The order of the low levels of LiHe₂⁵⁺ (isosceles triangle with apex angle 90°, R = 2 bohr)

Two electrons move in the continuum around fixed nuclei: He(1) and He(2) are each a distance R from Li, at an angle of 90°, where R = 2. In atomic units Ĥ = h₁ + h₂ + 1/r₁₂, with h = −∇²/2 − 2/r_He(1) − 3/r_Li − 2/r_He(2). Energies omit the nuclear repulsion, 2·6/2 + 4/2.828 ≈ 7.414. The point group is C2v, with He(1) at (0, 1.41, −0.61), Li at (0, 0, 0.81) and He(2) at (0, −1.41, −0.61). Levels are numbered 1¹A₁, 2¹A₁, … in each sector. How much of their order can be proved?

Bounds are rounded outwards (lower ones down, upper ones up). Gaps come from the printed numbers.

The states of h below −1.15 are counted by the eigenvalues above 1 of its Birman–Schwinger kernel. Expanding that in 1950 Sturmians, with a bound on the rest, shows that eigenvalue number 29 is at most 0.977, so there are only 28: 12×a₁ + 7×b₂ + 6×b₁ + 3×a₂. Gaussian orbitals |i⟩ approximate those, and 4×a₁ + 2×b₁ + 3×b₂ + a₂ more allow for correlation. Bounds on their residuals prove h ≥ Σ eᵢ|i⟩⟨i| − 1.15(1 − P), where P projects on all 38. These are the main ones used below, with their radius about the centre of charge, their mean inverse distance from each kind of centre (which shows where they sit) and their e:

orbital | √⟨r²⟩ | ⟨1/r_He(1)⟩ | ⟨1/r_Li⟩ | e
1a₁ | 0.964 | 0.51 | 2.98 | −6.525
2a₁ | 1.54 | 1.12 | 0.65 | −4.318
1b₂ | 1.62 | 1.19 | 0.56 | −4.221
1b₁ | 1.58 | 0.51 | 0.81 | −2.986
3a₁ | 1.6 | 0.71 | 0.78 | −2.860
2b₂ | 1.7 | 0.61 | 0.85 | −2.762
4a₁ | 2.0 | 0.50 | 0.88 | −2.548
5a₁ | 2.1 | 0.53 | 0.57 | −2.361
1a₂ | 2.2 | 0.53 | 0.49 | −2.188

Without repulsion a configuration has its bare energy, the sum of its e. A state with an electron outside P is only known to lie above −6.525 − 1.15 = −7.675, a ceiling on every bound from these orbitals. Bazley's projection restores part of the repulsion: by Cauchy–Schwarz, 1/r₁₂ is at least the operator that is (Q r₁₂ Q)⁻¹ on a set Q of configurations and 0 elsewhere, so that replacement lowers every level. Here Q holds all 1444 products, and the true Ĥ in the same space gives upper bounds (30 s). Each gap is relative to the level's distance below the one-electron ion at −6.517.

level | leading configuration (uncertified) | its bare energy | lower | upper | gap
1¹A₁ | (1a₁)² 94% | −6.525 − 6.525 = −13.050 | −11.499 | −11.343 | 3.2%
1³A₁ | 1a₁ 2a₁ 99% | −6.525 − 4.318 = −10.843 | −10.298 | −10.277 | 0.56%
2¹A₁ | 1a₁ 2a₁ 94% | −6.525 − 4.318 = −10.843 | −10.229 | −10.183 | 1.3%
1³B₂ | 1a₁ 1b₂ over 99% | −6.525 − 4.221 = −10.746 | −10.217 | −10.196 | 0.57%
1¹B₂ | 1a₁ 1b₂ 99% | −6.525 − 4.221 = −10.746 | −10.203 | −10.180 | 0.63%
1³B₁ | 1a₁ 1b₁ 95% | −6.525 − 2.986 = −9.511 | −8.848 | −8.827 | 0.91%
1¹B₁ | 1a₁ 1b₁ 91% | −6.525 − 2.986 = −9.511 | −8.800 | −8.765 | 1.6%
2³A₁ | 1a₁ 3a₁ 91% | −6.525 − 2.860 = −9.385 | −8.759 | −8.735 | 1.1%
3¹A₁ | 1a₁ 3a₁ 81% | −6.525 − 2.860 = −9.385 | −8.718 | −8.685 | 1.5%
2³B₂ | 1a₁ 2b₂ 95% | −6.525 − 2.762 = −9.287 | −8.604 | −8.574 | 1.5%
2¹B₂ | 1a₁ 2b₂ 90% | −6.525 − 2.762 = −9.287 | −8.537 | −8.487 | 2.5%
3³A₁ | 1a₁ 4a₁ 96% | −6.525 − 2.548 = −9.073 | −8.485 | −8.461 | 1.2%
4¹A₁ | 1a₁ 4a₁ 72% | −6.525 − 2.548 = −9.073 | −8.401 | −8.348 | 2.9%
4³A₁ | 1a₁ 5a₁ 84% | −6.525 − 2.361 = −8.886 | −8.384 | −8.361 | 1.2%
5¹A₁ | 1a₁ 5a₁ 61% | −6.525 − 2.361 = −8.886 | −8.348 | −8.300 | 2.7%
1³A₂ | 1a₁ 1a₂ 97% | −6.525 − 2.188 = −8.713 | −8.255 | −8.233 | 1.3%
1¹A₂ | 1a₁ 1a₂ 97% | −6.525 − 2.188 = −8.713 | −8.253 | −8.231 | 1.3%

The same calculation puts every other level at −8.154 or above, so exactly 9·1 + 8·3 = 33 states lie lower, counting each level's spin and spatial degeneracy. The proved order is 1¹A₁ < 1³A₁ < {2¹A₁, 1³B₂, 1¹B₂} < 1³B₁ < 1¹B₁ < 2³A₁ < 3¹A₁ < 2³B₂ < 2¹B₂ < 3³A₁ < {4¹A₁, 4³A₁, 5¹A₁} < {1³A₂, 1¹A₂}, with chains of overlapping enclosures in braces. Within braces, 4³A₁ lies below 5¹A₁.

Separate Temple–Lehmann bounds with correlated Gaussians narrow 1¹A₁ to [−11.3546142, −11.3545934], 1³A₁ to [−10.2784205, −10.2783843], 2¹A₁ to [−10.18699, −10.18686] and 1³B₂ to [−10.1972144, −10.1971817]. That also proves that 1³B₂ lies below 2¹A₁.

Where one configuration makes up at least half of both a triplet and a singlet of the same symmetry, the best of these enclosures test Hund's rule. The means are those of the pure configuration in each spin:

configuration | levels | ⟨r₁₂⟩ | ⟨1/r₁₂⟩ | singlet − triplet | lower level
1a₁ 2a₁ | 1³A₁, 2¹A₁ | 1.95, 1.90 | 0.567, 0.653 | [0.0913943, 0.0915605] | triplet
1a₁ 1b₂ | 1³B₂, 1¹B₂ | 2.00, 1.97 | 0.548, 0.575 | [−0.0058183, 0.0172144] | undecided
1a₁ 1b₁ | 1³B₁, 1¹B₁ | 1.64, 1.53 | 0.726, 0.845 | [0.027, 0.083] | triplet
1a₁ 3a₁ | 2³A₁, 3¹A₁ | 1.76, 1.67 | 0.690, 0.807 | [0.017, 0.074] | triplet
1a₁ 2b₂ | 2³B₂, 2¹B₂ | 1.65, 1.54 | 0.743, 0.887 | [0.037, 0.117] | triplet
1a₁ 4a₁ | 3³A₁, 4¹A₁ | 1.85, 1.82 | 0.633, 0.793 | [0.060, 0.137] | triplet
1a₁ 5a₁ | 4³A₁, 5¹A₁ | 2.29, 2.26 | 0.536, 0.588 | [0.013, 0.084] | triplet
1a₁ 1a₂ | 1³A₂, 1¹A₂ | 2.30, 2.30 | 0.490, 0.497 | [−0.020, 0.024] | undecided